A strict-correlation bound on the ground state of five electrons hopping on 9 sites of a square lattice

A finite lattice model has five spin-polarized electrons, at most one per site. The sites are A (1,0), B (3,0), C (0,1), D (1,1), E (3,1), F (4,1), G (1,2), H (2,2), J (3,2):

    A   B
  C D   E F
    G H J

The gate-screened pair energy 200(1/r − 1/√(r² + 16)) is rounded to w = 151, 94, 55, 46, 30, 27, 24, 15 at squared distances r² = 1, 2, 4, 5, 8, 9, 10, 16. A neutralizing background, −(5/9)Σ_j w_ij, gives the rounded site energies v = A −278, B −278, C −264, D −401, E −401, F −264, G −337, H −374, J −337. With n_i counting the particles on site i, the Hamiltonian is Ĥ = T + Σ v_i n_i + W, where W is the total repulsion and T hops with amplitude −t = −20 along the bonds AD, BE, CD, DG, EF, EJ, GH, HJ. E₀ is its lowest eigenvalue.

Bounds are rounded outwards (lower ones down, upper ones up). Gaps come from the printed numbers.

The pair energies are
   B  C   D   E   F   G   H   J
A 55 94 151  46  24  55  46  30
B    24  46 151  94  30  46  55
C       151  27  15  94  46  24
D            55  27 151  94  46
E               151  46  94 151
F                    24  46  94
G                       151  55
H                           151

Upper bounds. Without hopping, the best configuration (list of occupied sites) is CDEFH, with repulsion 151 + 27 + 15 + 46 + 55 + 27 + 94 + 151 + 94 + 46 = 706 and site energy −1704, so E₀ ≤ −998. A trial vector from diagonalizing 126 states gives E₀ ≤ −1058.78, with ⟨n⟩ = A 0.47, B 0.47, C 0.87, D 0.57, E 0.57, F 0.87, G 0.20, H 0.77, J 0.20 (rounding makes them total 4.99). Gaps are relative to the 60.78 that hopping gains.

Lower bounds. For any potential u, Ĥ = (T + Σ (v_i + u_i) n_i) + (W − Σ u_i n_i). The first part describes free fermions, and is at least the sum of its lowest filled levels, which are rounded down here. The second is classical, and is at least its minimum over the 126 configurations.
1. Take u = 0. The filled levels sum to −413.70 − 412.02 − 385.93 − 332.13 − 318.56 = −1862.34. The classical minimum is 490, at ABCFH. So E₀ ≥ −1372.34 (gap 516%).
2. Take u = −v, which leaves bare hopping. The filled levels sum to −40.00 − 34.65 − 20.00 + 0.00 + 0.00 = −94.65. The classical minimum is 706 − 1704 = −998, at CDEFH. So E₀ ≥ −1092.65 (gap 56%).
3. Take the mean field of the trial occupations, Σ_{j≠i} w_ij ⟨n_j⟩, rounded and shifted: u = (64, 64, 0, 162, 162, 0, 153, 62, 153). The filled levels sum to −318.24 − 278.03 − 277.76 − 242.01 − 241.54 = −1357.58. The classical minimum is 674 − 596 = 78, at ABDGJ (tied with ABEGJ). So E₀ ≥ −1279.58 (gap 363%).
4. Maximize over u, which is Kohn–Sham theory with the strictly correlated functional, and round: u = (14, 14, 0, 131, 131, 0, 73, 113, 73). The filled levels sum to −305.82 − 301.78 − 283.86 − 264.00 − 264.00 = −1419.46. The classical minimum is 589 − 258 = 331, at ACEFH (tied with ACEGJ, BCDFH, BDFGJ and CDEFH). So E₀ ≥ −1088.46 (gap 49%).

Before u is rounded, mixtures of the free ground states and of the classical minima share one density, A 0.46, B 0.46, C 0.74, D 0.54, E 0.54, F 0.74, G 0.53, H 0.47, J 0.53 (uncertified; rounding makes them total 5.01). The gap of 29.68 has two sources: the trial vector lies 11.33 above step 4's sum of levels and 18.35 above its classical minimum. Eight of the vector's likeliest configurations are
configuration | repulsion W | Σu | W − Σu above its minimum | probability
CDEFH | 706 | 375 | 0 | 0.158
ACEFH | 589 | 258 | 0 | 0.147
BCDFH | 589 | 258 | 0 | 0.147
ABCFH | 490 | 141 | 18 | 0.075
ADEFH | 734 | 389 | 14 | 0.048
BCDEH | 734 | 389 | 14 | 0.048
ACEFG | 576 | 218 | 27 | 0.034
BCDFJ | 576 | 218 | 27 | 0.034

Changing the hopping, with u optimized anew and each gap relative to that hopping's gain:
t | E₀ ≥, with u = 0 | E₀ ≥, best u | E₀ ≤ | gap
3 | −1360.3 | −1009.39 | −1001.05 | 273%
10 | −1363.1 | −1041.42 | −1020.13 | 96%
20 | −1372.4 | −1088.46 | −1058.78 | 49%
30 | −1387.7 | −1135.67 | −1102.04 | 32%
100 | −1637.1 | −1466.77 | −1425.75 | 9.6%
300 | −2564.2 | −2413.14 | −2369.31 | 3.2%